Classical Heisenberg spins on the flattened diamond lattice, with J₁, J₂, J₄ and J₅

The infinite flattened diamond lattice has sites (0,0,0), (1,1,1), repeated with periods (0,0,4), (2,0,2) and (0,2,2), with metric R² = 7x² + 7y² + z². Each site has a classical unit vector S in three dimensions, and H = Σ J Sᵢ·Sⱼ, counting each pair once, with couplings labelled by symmetry class.

class | R² | example | pairs per site
1 | 15 | (0,0,0) to (1,1,1) | 2
2 | 16 | (0,0,0) to (0,0,4) | 1
4 | 32 | (0,0,0) to (2,0,2) | 4
5 | 39 | (0,0,0) to (1,1,5) | 2

Bound the ground-state energy per site, E₀, for (J₁, J₂, J₄, J₅) = (3, 2, 1, 1), (20, 22, 11, −20), (−3, 2, −2, 1) and (3, 3, 1, 1).

Decimal bounds are rounded outwards (lower ones down, upper ones up). The field that saturates the spins is rounded up, and gaps come from the printed bounds.

The Luttinger–Tisza method relaxes |S| = 1 on every site to ⟨|S|²⟩ = 1 on average. The energy is then a quadratic form in Fourier modes, so E₀ ≥ min λ(k), where λ is the lowest eigenvalue of Λ = ½ Σ J e^(ik·r), summed over the separations r from one sublattice to another. Here k·r = ux + vy + wz, and the sublattices are those of (0,0,0) and (1,1,1). The nonzero upper entries are
Λ₁₁ = Λ₂₂ = J₂ cos 4w + 2J₄(cos 2u cos 2w + cos 2v cos 2w)
Λ₁₂ = 2J₁(cos u cos v cos w − i sin u sin v sin w) + 2J₅(cos u cos v cos 5w − i sin u sin v sin 5w)

Symmetric points of the zone, with some exact eigenvalues, are:
k₁ = (0°, 0°, 0°): J₂ + 4J₄ − 2J₁ − 2J₅, 2J₁ + J₂ + 4J₄ + 2J₅
k₂ = (90°, 0°, 0°): J₂ (×2)
k₃ = (90°, 0°, 45°): −J₂ (×2)
k₄ = (45°, 45°, 45°): J₁ − J₂ − J₅, J₅ − J₁ − J₂
k₅ = (90°, 90°, 0°): J₂ − 4J₄ (×2)

For (3, 2, 1, 1), in terms of each class's mean C = ⟨Sᵢ·Sⱼ⟩, the energy per site is E = 6C₁ + 2C₂ + 4C₄ + 2C₅ ≥ −14. A squared sum of the spins a, b, c, … of a cluster is never negative, and averaging it over the cluster's symmetry images constrains these means. Brackets give the classes of its pairs. Elaborate squares can do better than simple ones, but are listed only where they match the best bound from λ.
On the triangle a (0,0,0), b (1,1,1), c (2,0,2) [ab, bc in class 1; ac in 4], L₁ = ⟨|a + b + c|²⟩ = 3 + 4C₁ + 2C₄ ≥ 0.
On the triangle a (0,0,−4), b (0,0,0), c (1,1,1) [bc in 1; ab in 2; ac in 5], L₂ = ⟨|a + b + c|²⟩ = 3 + 2C₁ + 2C₂ + 2C₅ ≥ 0.
On (0,0,0), (2,0,2), (0,0,4) [ac in 2; ab, bc in 4], L₃ = ⟨|a + b + c|²⟩ = 3 + 2C₂ + 4C₄ ≥ 0. So E + 37/5 = (6/5)L₁ + (3/5)L₂ + (2/5)L₃ + (4/5)(1 + C₅) ≥ 0.
In floating point, λ = −2, 2, −2, −4, −2 at the symmetric points. The least found is −7.1103, at k = (90°, 90°, 26.4°). A grid of N steps along each reciprocal period misses at most B(2π/N)²/8, where B sums bounds on Λ's second derivatives in those phases. With B = 33/2, the grids N = 8, 64, 8192 (refined only where needed, in interval arithmetic) have the least λ = −6.9723, −7.1042, −7.1103, and so prove E₀ ≥ −8.3, −7.125, −7.1104, in 0.3 s.
Coplanar spins at azimuth k·r + φ on the site at r (one φ for each sublattice), with k = (180°, 180°, 63.6°), φ = (0°, 180°), all at polar angle 90° (as whenever none is given), have C = (−0.44464, −0.26892, −0.60460, −0.74314) and E ≤ −7.1103. So −7.1104 ≤ E₀ ≤ −7.1103. Relative to the size of the upper bound, the gaps were 97% (bonds), 4.1% (squares) and 0.0014% (Luttinger–Tisza, all from the grid and rounding). The lower bound used only ⟨|S|²⟩ = 1, so it holds for every mode. The uniform mode has eigenvalue 14, so at magnetization M, E ≥ −7.1104 + 21.1104M², and a field h ≥ 42.23, which adds −hM, saturates the spins.

For (20, 22, 11, −20), E = 40C₁ + 22C₂ + 44C₄ − 40C₅ ≥ −146.
On the sites of L₁, ⟨|a + 2b + c|²⟩ = 6 + 8C₁ + 2C₄, so L₄ = 3 + 4C₁ + C₄ ≥ 0.
On a (1,−1,−1), b (0,0,0), c (1,1,1), d (2,0,2), e (0,0,4) [ab, bc, cd in 1; be in 2; ad, ce in a further class 3, with R² = 23; ac, bd, de in 4; ae in 5], L₅ = ⟨|b + c + d + e − a|²⟩ = 5 + 2C₁ + 2C₂ + 2C₄ − 2C₅ ≥ 0.
On a (0,0,0), b (1,1,1), c (2,0,2), d (0,0,4), e (1,1,5) [ab, bc, de in 1; ad, be in 2; bd, ce in 3; ac, cd in 4; ae in 5], ⟨|2a + b + c + d − e|²⟩ = 8 + 4C₁ + 2C₂ + 6C₄ − 4C₅, so L₆ = 4 + 2C₁ + C₂ + 3C₄ − 2C₅ ≥ 0. So E + 84 = 2L₄ + 6L₅ + 10L₆ + 8(1 − C₅) ≥ 0.
Here λ = 66, 22, −22, −62, −22 at the symmetric points. The least found is −81.4650, at k = (0°, 0°, 41°). With B = 203, the grids N = 8, 64, 8192 have the least λ = −78.5685, −81.4208, −81.4650, and so prove E₀ ≥ −94.3, −81.67, −81.4651, in 0.1 s.
Coplanar spins with k = (0°, 0°, 41°), φ = (0°, 180°) have C = (−0.754710, −0.961262, 0.139173, 0.906308) and E ≤ −81.4648. So −81.4651 ≤ E₀ ≤ −81.4648. The gaps were 79% (bonds), 3.1% (squares) and 0.00037% (Luttinger–Tisza, at the level of rounding).

For (−3, 2, −2, 1), E = −6C₁ + 2C₂ − 8C₄ + 2C₅ ≥ −18.
On the sites of L₃, ⟨|a − 2b + c|²⟩ = 6 + 2C₂ − 8C₄, so L₇ = 3 + C₂ − 4C₄ ≥ 0.
On the sites of L₃, L₈ = ⟨|a − b + c|²⟩ = 3 + 2C₂ − 4C₄ ≥ 0.
On the sites of L₅, L₉ = ⟨|a − b + c − d + e|²⟩ = 5 − 6C₁ − 2C₂ + 2C₄ + 2C₅ ≥ 0. So E + 25/2 = L₇ + (3/2)L₈ + L₉ ≥ 0.
Here λ = −10, 2, −2, −6, 10 at the symmetric points. The least found is −12.0877, at k = (0°, 0°, 26.2°). With B = 45/2, the grids N = 8, 64, 8192 have the least λ = −11.9655, −12.0807, −12.0877, and so prove E₀ ≥ −13.8, −12.108, −12.0878.
Coplanar spins with k = (0°, 0°, 26.2°), φ = (0°, 0°) have C = (0.89726, −0.25545, 0.61015, −0.65606) and E ≤ −12.0877. So −12.0878 ≤ E₀ ≤ −12.0877. The gaps were 49% (bonds), 3.4% (squares) and 0.00083% (Luttinger–Tisza, all from the grid and rounding).

For (3, 3, 1, 1), E = 6C₁ + 3C₂ + 4C₄ + 2C₅ ≥ −15. Better, E + 15/2 = L₁ + L₂ + (1/2)L₃ ≥ 0.
Here λ = −1, 3, −3, −5, −1 at the symmetric points. The least found is −15/2, at k = (90°, 90°, 30°).
Coplanar spins with k = (0°, 0°, 60°), φ = (0°, 180°) have C = (−1/2, −1/2, −1/2, −1/2) and E = −15/2. So E₀ = −15/2. The gaps were 100% (bonds) and 0 (squares).